Heat-bath dynamics of sequences of 4 letters with forbidden neighbours

Each site of an infinite chain holds one of a, b, c, d. There may be no string dc or dd. All allowed configurations have equal weight. At rate 1 each site is redrawn given all the others. Bound the generator's gap Δ in equilibrium.

All bounds are rounded outwards (lower ones down, upper ones up). The percentage width comes from the printed bounds, as does the percentage after “at least”, which is rounded down.

Minus the generator is H = Σhᵢ, with projectors hᵢ = 1 − (conditional average over site i). In each context, with a dot for that site, the odds of a:b:c:d are
1:1:1:1 in a·a a·b b·a b·b c·a c·b
1:1:1:0 in a·c a·d b·c b·d c·c c·d
1:1:0:0 in d·a d·b d·c d·d
The moves connect all fillings of 2 or more sites, so only constants are invariant.

Path coupling gives Δ ≥ κ if a one-site difference between two copies always heals faster, by κ, than it spreads. The same update rule extends to forbidden configurations, so the copies may pass through those. The difference heals at rate 1, and spreads at the total variation by which it shifts a neighbour's law. When the site beyond is a, b, c, d, that is:
difference | left | right | worst total
a/b | 0, 0, 0, 0 | 0, 0, 0, 0 | 0
a/c | 1/4, 1/4, 1/4, 0 | 0, 0, 0, 0 | 1/4
a/d | 1/4, 1/4, 1/4, 0 | 1/2, 1/2, 1/3, 1/3 | 3/4
b/c | 1/4, 1/4, 1/4, 0 | 0, 0, 0, 0 | 1/4
b/d | 1/4, 1/4, 1/4, 0 | 1/2, 1/2, 1/3, 1/3 | 3/4
c/d | 0, 0, 0, 0 | 1/2, 1/2, 1/3, 1/3 | 1/2
So κ = 1 − 3/4 = 1/4.

On 2 free sites (in parentheses) between fixed ones, the nonzero blocks of H are
a(14 fillings, from aa)a (and 5 more with this spectrum): eigenvalues 0, (4 − √2)/4, 1 (×4), (4 + √2)/4, 2 (×7)
a(11 fillings, from aa)c (and 5 more with this spectrum): characteristic polynomial x(x − 1)³(x − 2)⁵(12x² − 24x + 11), eigenvalues 0, (6 − √3)/6, 1 (×3), (6 + √3)/6, 2 (×5)
d(aa,ab,ac,ad,ba,bb,bc,bd)a (and 1 more with this spectrum): [[5,−1,−1,−1,−2,0,0,0], [−1,5,−1,−1,0,−2,0,0], [−1,−1,5,−1,0,0,−2,0], [−1,−1,−1,5,0,0,0,−2], [−2,0,0,0,5,−1,−1,−1], [0,−2,0,0,−1,5,−1,−1], [0,0,−2,0,−1,−1,5,−1], [0,0,0,−2,−1,−1,−1,5]]/4, eigenvalues 0, 1 (×4), 2 (×3)
d(aa,ab,ac,ba,bb,bc)c (and 1 more with this spectrum): [[7,−2,−2,−3,0,0], [−2,7,−2,0,−3,0], [−2,−2,7,0,0,−3], [−3,0,0,7,−2,−2], [0,−3,0,−2,7,−2], [0,0,−3,−2,−2,7]]/6, eigenvalues 0, 1 (×3), 2 (×2)

A short certificate, checked exactly, is M = {h₁,h₂} + ΣᵢΣ_P aᵢ(P) Pᵢ ≥ 0, where h = ΣP, with one projector P for each context:
context | a₁, a₂ | 1 − Σa
a·a, a·b, b·a, b·b, c·a, c·b | 0.36, 0.35 | 0.29
a·c, b·c, c·d | 0.2, 0.51 | 0.29
a·d, b·d | 0.1, 0.61 | 0.29
c·c, d·d | 0.3, 0.41 | 0.29
d·a, d·b | 0.4, 0.31 | 0.29
d·c | 0.5, 0.21 | 0.29
The anticommutators have total weight 1 at distance 1, as in H², and farther terms commute and have products ≥ 0. So the translates of M add up to at most H² − 0.29H, and Δ ≥ 0.29.

The transfer matrix on a, b, c, d is [[1,1,1,1], [1,1,1,1], [1,1,1,1], [1,1,0,0]]. From x²(x² − 3x − 2) = 0 its top eigenvalue is (3 + √17)/2, with left vector (1, 1, 0.7808, 0.7808) and right (1, 1, 1, 0.5616). Unrounded, these give P(aa) = 0.0872, P(ab) = 0.0872, P(ac) = 0.0872, P(ad) = 0.0490, P(ba) = 0.0872, P(bb) = 0.0872, P(bc) = 0.0872, P(bd) = 0.0490, P(ca) = 0.0681, P(cb) = 0.0681, P(cc) = 0.0681, P(cd) = 0.0382, P(da) = 0.0681, P(db) = 0.0681, which add up to 1 before rounding.

Upper bounds. A test function Σₓe^(ikx)uₓ gives Δ ≤ f/S, its Dirichlet form over its variance, per site. Below, [w] is 1 where the string w occurs and 0 elsewhere. For u = [d] at k = π, f sums probability × rate × |change|² over one direction of each move that contributes: (d→a) 0.136197 × 1/4 × 1; (d→b) 0.136197 × 1/4 × 1; (d→c) 0.136197 × 1/4 × 1. S is the Fourier sum of the covariances at all distances, and both come from unrounded values. The best few distinct bounds from each length of string, with k the best multiple of π/2 or π/3 for each u:
u | mean | covariance at distance 0, 1, … | k | S | f | Δ ≤
[c] | 0.243 | 0.184, 0.00927, −0.00146 | 0 | 0.1997 | 0.1730 | 0.867
[d] | 0.136 | 0.118, −0.0185, 0.00292 | π | 0.1617 | 0.1021 | 0.632
[a] − [d] | 0.174 | 0.416, −0.0603, 0.00951 | π | 0.5595 | 0.3773 | 0.675
[c] − [d] | 0.106 | 0.367, 0.0185, −0.00292 | 0 | 0.399 | 0.343 | 0.860
[ad] | 0.0490 | 0.0466, −0.00240, 0.00146 | π | 0.0548 | 0.0676 | 1.24
[da] | 0.0681 | 0.0635, −0.00464, 0.000731 | π | 0.0745 | 0.0851 | 1.15
Optimizing u on 2, 3, 4, 5 sites (10, 36, 128, 456 parameters, 1 s) gives Δ ≤ 0.5467, 0.5416, 0.5415, 0.5415 at k = π.

Lower bounds. Let εₘ be the least nonzero level of m consecutive terms with the worst fixed boundary. Terms more than 1 apart commute, so their products are ≥ 0, and ‖h‖ ≤ 1. Squaring the block and adding its translates, as Knabe did, then gives Δ ≥ (mεₘ − 1)/(m − 1). Gosset and Mozgunov's weights j(m + 1 − j) on the terms give (25/21)(ε₄ − 1/5) at m = 4. More flexibly, a semidefinite program makes Σᵢⱼhᵢhⱼ/(m − |i − j|) − γΣhᵢ/m + Y⊗1 − 1⊗Y ≥ 0 on the block, where Y acts on the excited states of m − 1 terms, within each class of strings that they connect. Over all translates Y cancels and only distant products are missing, so H² ≥ γH and Δ ≥ γ.
m | largest matrix | εₘ ≥ | that boundary | Knabe | Gosset–Mozgunov | unknowns in Y | γ | seconds
2 | 14 | 0.6464 | a…a | 0.2928 | 0.2928 | 58 | 0.477 | 0.09
3 | 50 | 0.6008 | a…a | 0.4012 | 0.417 | 962 | 0.5401 | 1
4 | 178 | 0.5800 | a…a | 11/25 | 19/42 | – | not run | 0.2

What mattered at m = 3. Each version of that inequality is limited by a worst block state (uncertified), whose products at distance 0, 1, … add up to about the best γ, in units of its energy. With Y = 0 it has 24, 51, 25% of its energy on successive terms (averaged over degenerate states), whereas Y forces equal shares.
version | % of its energy in the leading contexts | products by distance | γ
Y = 0 | a·a: 15.8, a·b: 15.8, b·a: 15.8, b·b: 15.8, the rest: 36.8 | 1.000, −0.600, 0.009 | 0.409
no products beyond distance 1 | c·a: 16, c·b: 16, a·a: 15, a·b: 15, the rest: 38 | 1.000, −0.511 | 0.488
full | a·a: 15.5, a·b: 15.5, b·a: 15.5, b·b: 15.5, the rest: 38.0 | 1.000, −0.472, 0.012 | 0.5401

So 0.5401 ≤ Δ ≤ 0.5415, a width of 0.26% of the upper bound. The level ε₄ exceeds Δ by at least 7.1%.